The mixture A₁₀B₂ in a one-dimensional trap, with contact forces

Ten bosons A of mass 4 and two bosons B of mass 3 move in ℝ, each with p²/2m + ½mx² (ħ = ω = 1). A pair at distance r has V = −0.1δ(r) for AA, V = 0.1δ(r) for AB and V = −0.1δ(r) for BB. E is the ground-state energy.

Bounds, including those on the pairs' levels, are rounded outwards (lower ones down, upper ones up). The gap and percentages come from the printed numbers.

The total mass is 40 + 6 = 46. Post's identity makes H − 1/2 a sum of pair terms ½wp² + ½kr² + V, with k = mm′/46 and w = (m + m′)²/(46mm′). For gδ(r) the lowest level is η√(wk), where 2Γ(¾ − η/2)/Γ(¼ − η/2) = −γ and γ = g/(w³k)^¼.
pair | number | k | w | √(wk) | γ | η | level ≥
AA | 45 | 8/23 | 2/23 | 0.173913 | −0.8131728 | −0.135704 | −0.0237
AB | 20 | 6/23 | 49/552 | 0.1522 | 0.8604 | 0.8541 | 0.1299
BB | 1 | 9/46 | 2/23 | 0.1304 | −0.9390 | −0.2720 | −0.0355
So E ≥ 0.5 − 45 × 0.0237 + 20 × 0.1299 − 0.0355 = 1.9960.

The internal kinetic energy of A₁₀ and B₂ can be reshared, since any normalized mix of pᵢ − P/N, pⱼ − P′/N′ and two species' relative momentum is conjugate to r, with P and P′ their total momenta. A share s from N bosons of total mass M gives like pairs w = 4s/M, and n unlike pairs √w = Σ√(s(N − 1)²/Mn) + √((M + M′)²/46MM′n). A gives 0.963 (was 20/23) to AA and 0.037 (was 3/23) to AB; B gives 0.735 (was 20/23) to AB and 0.265 (was 3/23) to BB (20 ms to optimize).
pair | w, rounded down | √(wk) | γ | η | level ≥
AA | 0.963 × 1/10 ≥ 0.096300 | 0.1830 | −0.75325 | −0.0748 | −0.0137
AB | [√(0.037 × 81/800) + √(0.735 × 1/120) + √(23/2400)]² ≥ 0.056341 | 0.1212 | 1.210 | 0.9441 | 0.1144
BB | 0.265 × 2/3 ≥ 0.17666 | 0.18591 | −0.5518 | 0.11185 | 0.0207
Now E ≥ 0.5 − 45 × 0.0137 + 20 × 0.1144 + 0.0207 = 2.1922.

From above take exp(−½Σar²), with a = 0.6 for AA, 0.14 for AB and 0.31 for BB. A pair has ⟨r²⟩ = (1/2)R and ⟨δ⟩ = 1/√(πR), where R is its resistance in a network of conductances a. Modes within A have stiffness 10 × 0.6 + 2 × 0.14 = 6.28 and within B have stiffness 10 × 0.14 + 2 × 0.31 = 2.02. Energies are rounded up.
pair | R | (1/4)a(1/m + 1/m′) | (1/4)kR | ⟨V⟩ | all such pairs
AA | 2/6.28 ≈ 0.3185 | 0.0750 | 0.0277 | −0.0999 | 0.1260
AB | (9/10)/6.28 + (1/2)/2.02 + 1/2.800 ≈ 0.7480 | 0.0205 | 0.0488 | 0.0653 | 2.6920
BB | 2/2.02 ≈ 0.9901 | 0.0517 | 0.0485 | −0.0567 | 0.0435
With the centre of mass, E ≤ 3.3615.

So 2.1922 ≤ E ≤ 3.3615. The gap 1.1693 is 20% of the trial state's Σ|⟨V⟩| = 5.86, and resharing closed 14% of Post's. Gaussians of the unrounded widths overshoot the reshared levels by totals of 0.7693 for AA, 0.3706 for AB and 0.0157 for BB, leaving 0.0137 for the trial state's extra kinetic energy and rounding. Attraction wins, as E is below the free 6.

Changing only AB gives:
V for AB | A's share to AB | Post | reshared | upper
−0.1δ(r) | 0.14 | −1.168 | −1.163 | 0.086
0.05δ(r) | 0.028 | 1.546 | 1.774 | 2.662
0.2δ(r) | 0.06 | 2.570 | 2.672 | 4.573